Ising model on the kagome bilayer, with J₁, J₁′ and J₂

The infinite kagome bilayer consists of the integer points (x, y, z) with z = 0 or 1, and x and y not both even, with metric R² = x² + xy + y² + z². Each site has a spin σ = ±1, and H = Σ J σᵢσⱼ, counting each pair once, with couplings labelled by symmetry class.

class | R² | example | pairs per site
1 | 1 | (1,0,0) to (0,1,0), Δz = 0 | 2
1′ | 1 | (1,0,0) to (1,0,1), Δz = ±1 | 1/2
2 | 2 | (0,1,0) to (1,0,1) | 2

Bound the ground-state energy per site, E₀, for (J₁, J₁′, J₂) = (1, −1, −1), (3, 1, 1), (2, 1, −1) and (3, −2, 1).

With spatial averages C = ⟨σᵢσⱼ⟩, the energy per site is E = 2J₁C₁ + (1/2)J₁′C₁′ + 2J₂C₂. An inequality that holds in every state of a small cluster can be averaged over all the cluster's symmetry images. That makes it a linear constraint on these moments in any configuration, periodic or not. Below, a, b, c, … are the values on a cluster's sites, in order, and brackets give the classes of their pairs. Each step adds a constraint that the last optimum violates, and minimizes E again. The steps were picked from a wider search, with the final certificate known.

For (1, −1, −1), E = 2C₁ − (1/2)C₁′ − 2C₂. Term by term, E ≥ −9/2 at the moments (C₁, C₁′, C₂) = (−1, 1, 1).
On the triangle a (1,0,0), b (0,1,0), c (1,1,1) [ab in class 1; ac, bc in 2], ⟨(a+b−c)²⟩ = 3 + 2C₁ − 4C₂ ≥ 1, as the sum is odd, so L₁ = 1 + C₁ − 2C₂ ≥ 0. It was −2 at the last optimum; now linear programming gives E ≥ −5/2 at (−1, 1, 0).
On the equilateral triangle a (1,0,0), b (0,1,0), c (1,1,0) [all pairs in class 1], (a+b+c)² ≥ 1 gives L₂ = 1 + 3C₁ ≥ 0. It was −2; now E ≥ −11/6 at (−1/3, 1, 1/3).
On (1,0,0), (0,1,0), (1,0,1) [ab in 1; ac in 1′; bc in 2], (a+b−c)² ≥ 1 gives L₃ = 1 + C₁ − C₁′ − C₂ ≥ 0. It was −2/3; now E ≥ −3/2 at (−1/3, 1/3, 1/3).
On a (1,0,0), b (0,1,0), c (1,1,0), d (1,0,1), e (0,1,1) [ab, ac, bc, de in 1; ad, be in 1′; ae, bd, cd, ce in 2], ⟨(a+b+c−d−e)²⟩ = 5 + 8C₁ − 4C₁′ − 8C₂ ≥ 1, so L₄ = 1 + 2C₁ − C₁′ − 2C₂ ≥ 0. It was −2/3; now E ≥ −7/6 at (−1/3, −1/3, 1/3).
The certificate is E + 7/6 = (1/2)L₁ + (1/6)L₂ + (1/2)L₄, in which no term is negative. From above, a search of periodic cells suggests σ = +1 only at (1,1,0), (0,1,1), with periods (2,0,0), (0,2,0) (6-site cell). Per cell 8 of 12, 2 of 3 and 4 of 12 pairs are antiparallel, which matches the optimum, so E₀ = −7/6.
Relative to the ordering energy (a uniformly random configuration’s energy minus this one’s), 7/6, the gap went 286%, 114%, 57%, 29%, 0, and dropping one constraint reopens it to 29% (L₁), 29% (L₂) or 29% (L₄). As C₂ = 1/3 − (1/2)L₁ + (1/6)L₂, any configuration within ε of E₀ has 1/3 − ε ≤ C₂ ≤ 1/3 + ε.

For (3, 1, 1), E = 6C₁ + (1/2)C₁′ + 2C₂. With L₁ to L₄, E ≥ −9/2 at (−1/3, −1, −1).
On the sites of L₁, (a+b+c)² ≥ 1 gives L₅ = 1 + C₁ + 2C₂ ≥ 0. It was −4/3; now E ≥ −19/6 at (−1/3, −1, −1/3).
On the sites of L₃, (a+b+c)² ≥ 1 gives L₆ = 1 + C₁ + C₁′ + C₂ ≥ 0. It was −2/3; now E ≥ −17/6 at (−1/3, −1/3, −1/3).
On the sites of L₄, ⟨(a+b+c+d+e)²⟩ = 5 + 8C₁ + 4C₁′ + 8C₂ ≥ 1, so L₇ = 1 + 2C₁ + C₁′ + 2C₂ ≥ 0. It was −2/3; now E ≥ −5/2 at (−1/3, 1/3, −1/3).
The certificate is E + 5/2 = (3/2)L₂ + (1/2)L₅ + (1/2)L₇. Take σ = −1 only at (1,0,0), (0,1,0), (1,0,1), with periods (2,0,0), (0,2,0) (6-site cell). Per cell 8 of 12, 1 of 3 and 8 of 12 pairs are antiparallel, which matches the optimum, so E₀ = −5/2.
Relative to the ordering energy, 5/2, the gap went 80%, 27%, 13%, 0, and dropping one constraint reopens it to 30% (L₂), 13% (L₅) or 13% (L₇). For general couplings the multipliers are (4J₁ − J₁′ − 2J₂)/6 on L₂, (2J₂ − J₁′)/2 on L₅ and J₁′/2 on L₇. Varying J₁′ alone, the proof holds for 0 ≤ J₁′ ≤ 2. Below 0 the structure is beaten by σ = +1 only where y ≡ 0 mod 2 (6-site cell), with moments (−1/3, 1, −1/3). Above 2 it is beaten by σ = −1 only where x + z ≡ 0 mod 2 (6-site cell), with moments (−1/3, −1, 1/3).

For (2, 1, −1), E = 4C₁ + (1/2)C₁′ − 2C₂. With L₁ to L₇, E ≥ −5/2 at (−1/3, −1, 1/3).
The certificate is E + 5/2 = L₁ + L₂ + (1/2)(1 + C₁′). Take σ = −1 only where x + z ≡ 0 mod 2 (6-site cell). Per cell 8 of 12, 3 of 3 and 4 of 12 pairs are antiparallel, which matches the optimum, so E₀ = −5/2.
Relative to the ordering energy, 5/2, dropping one constraint reopens the gap to 27% (L₁) or 10% (L₂). As C₂ = 1/3 − (1/2)L₁ + (1/6)L₂, any configuration within ε of E₀ has 1/3 − (1/2)ε ≤ C₂ ≤ 1/3 + (1/6)ε.

For (3, −2, 1), E = 6C₁ − C₁′ + 2C₂. With L₁ to L₇, E ≥ −11/3 at (−1/3, 1, −1/3).
The certificate is E + 11/3 = (5/3)L₂ + L₅ + (1 − C₁′). Take σ = +1 only where y ≡ 0 mod 2 (6-site cell). Per cell 8 of 12, 0 of 3 and 8 of 12 pairs are antiparallel, which matches the optimum, so E₀ = −11/3.
Relative to the ordering energy, 11/3, dropping one constraint reopens the gap to 9.1% (L₂) or 18% (L₅). For general couplings the multipliers are (2J₁ − J₂)/3 on L₂, J₂ on L₅ and −J₁′/2 on (1 − C₁′). Varying J₁′ alone, the proof holds for J₁′ ≤ 0. Above 0 the structure is beaten by σ = −1 only at (1,0,0), (0,1,0), (1,0,1), with periods (2,0,0), (0,2,0) (6-site cell), with moments (−1/3, 1/3, −1/3).

The searches whose results were kept took under 0.01 s, with candidate clusters and inequalities already listed.